Six strictly correlated electrons in an exponential dot

In the continuous plane, six electrons have a density ρ ∝ exp(−2r). Pairs at distance d repel with w = 1/d. V is the least mean repulsion of any plan, a joint distribution of the 6 positions with density ρ.

Bounds on V are rounded outwards (lower ones down, upper ones up), and percentages come from the printed numbers.

A first bound uses only ∫r²ρ = 6·1.5 = 9. As Σ_{i<j} d² = 6Σ|r_i|² − |Σr_i|², the mean d² of the 15 pairs is at most (2/5)·9 = 3.6, and since w is falling and convex in d², V is at least 15 times w at that d²: V ≥ 7.9.

Upper bounds. The mean number N(r) within r is 1, 2, … at r = 0.366, 0.594, 0.839, 1.14, 1.62. Cut ρ into 2400 thin annuli of equal weight, deal them into 400 equally likely configurations, optimize each one's angles and rotate it at random. Placing electrons at N(r) = t, 1 + t, 2 + t, … for 0 < t < 1 gives V ≤ 11.38476, the zigzag t, 2 − t, 2 + t, 4 − t, 4 + t, … gives 11.24092, and annealing the deal gives 11.21668 (4 s).

Lower bounds. Suppose w ≥ g = u(r) + u(r′) + Σ_{l≤L} K_l(r, r′) cos lθ at all radii and mutual angles θ, where each kernel K_l is positive semidefinite. Summed over all pairs and self-pairs, its term is a sum of squared multipole moments, which average at least those of ρ (zero for l > 0). So V ≥ 5∫ρu + ½∬ρρK₀ − ½Σ∫ρK_l(r, r). A semidefinite program finds g in 18 radial splines, and interval arithmetic checks it everywhere, lowering it slightly where needed. Gaps to the best plan are relative to its repulsion:
L | unknowns | V ≥ | gap | time | g at r = r′ = 0.84
0 | 171 | 9.27416 | 17% | 3 s | 0.595
1 | 342 | 10.95408 | 2.3% | 5 s | 0.824 + 0.287 cos θ
2 | 513 | 11.21390 | 0.025% | 6 s | 0.933 + 0.429 cos θ + 0.091 cos 2θ
3 | 684 | 11.21547 | 0.011% | 9 s | 0.951 + 0.454 cos θ + 0.109 cos 2θ + 0.011 cos 3θ
4 | 855 | no gain | 0.011% | 10 s | 0.951 + 0.454 cos θ + 0.109 cos 2θ + 0.011 cos 3θ
Terms of g under 0.0005 in size are left out.

So 11.21547 ≤ V ≤ 11.21668. What follows is uncertified.

The bound's derivative approximates the Kantorovich potential v = δV/δρ; a trap −v would balance the repulsion. The last three columns are averages over the best plan, for an electron at r and for the count within r:
r | N(r) | ρ | v − v(2.6) | r² × outward force | distance to nearest neighbour | count's variance
0.14 | 0.20 | 2.9 | 4.61 | 0.03 | 0.73 | 0.16
0.27 | 0.62 | 2.2 | 4.35 | 0.18 | 0.69 | 0.24
0.4 | 1.15 | 1.7 | 3.99 | 0.48 | 0.70 | 0.17
0.52 | 1.67 | 1.4 | 3.61 | 0.87 | 0.72 | 0.40
0.64 | 2.20 | 1.1 | 3.23 | 1.29 | 0.76 | 0.47
0.77 | 2.73 | 0.82 | 2.83 | 1.77 | 0.83 | 0.22
0.91 | 3.26 | 0.62 | 2.43 | 2.24 | 0.90 | 0.24
1.1 | 3.87 | 0.42 | 1.95 | 2.78 | 1.0 | 0.51
1.3 | 4.40 | 0.28 | 1.53 | 3.26 | 1.1 | 0.40
1.5 | 4.81 | 0.19 | 1.18 | 3.64 | 1.3 | 0.16
1.9 | 5.36 | 0.085 | 0.628 | 4.19 | 1.5 | 0.23
2.6 | 5.79 | 0.021 | 0 | 4.68 | 2.1 | 0.16

How closely the rounded series for g follow w at r = r′ = 0.84:
θ | w | L = 1 | L = 2 | L = 4
15° | 4.560 | 1.101 | 1.426 | 1.492
30° | 2.300 | 1.073 | 1.350 | 1.399
45° | 1.555 | 1.027 | 1.236 | 1.264
60° | 1.190 | 0.968 | 1.102 | 1.113
75° | 0.978 | 0.898 | 0.965 | 0.966
90° | 0.842 | 0.824 | 0.842 | 0.842
105° | 0.750 | 0.750 | 0.743 | 0.747
120° | 0.687 | 0.681 | 0.673 | 0.681
150° | 0.616 | 0.575 | 0.607 | 0.612
180° | 0.595 | 0.537 | 0.595 | 0.595

Each program's dual is a relaxed pair distribution. In any plan 6 + 2⟨Σ_{i<j} cos lθ⟩ is a mean square, but these distributions need to keep it nonnegative only for l ≤ L:
l | L = 1 | L = 2 | L = 4 | plan
1 | 0.6 | 0.1 | 0.01 | 0.003
2 | −18 | 2.6 | 2.7 | 2.7
3 | 19 | −2.2 | 0.04 | 0.01
4 | 19 | 21 | 17 | 15
5 | −7 | −2.0 | 0.2 | 0.1
6 | 4 | 12 | 10 | 9

Some of the plan's configurations, as radii and angles from the outermost, with their repulsion before rounding:
3.0 at 0°, 1.0 at 142°, 0.96 at 232°, 0.72 at 55°, 0.67 at 320°, 0.098 at 178°: repulsion 11.0
2.3 at 0°, 1.1 at 137°, 1.1 at 230°, 0.62 at 53°, 0.59 at 314°, 0.18 at 180°: repulsion 11.2
2.1 at 0°, 1.4 at 173°, 0.89 at 264°, 0.80 at 86°, 0.44 at 352°, 0.24 at 180°: repulsion 11.3
1.8 at 0°, 1.3 at 129°, 1.3 at 232°, 0.52 at 54°, 0.51 at 307°, 0.29 at 180°: repulsion 11.3
1.7 at 0°, 1.6 at 154°, 1.1 at 257°, 0.67 at 77°, 0.36 at 333°, 0.34 at 181°: repulsion 11.3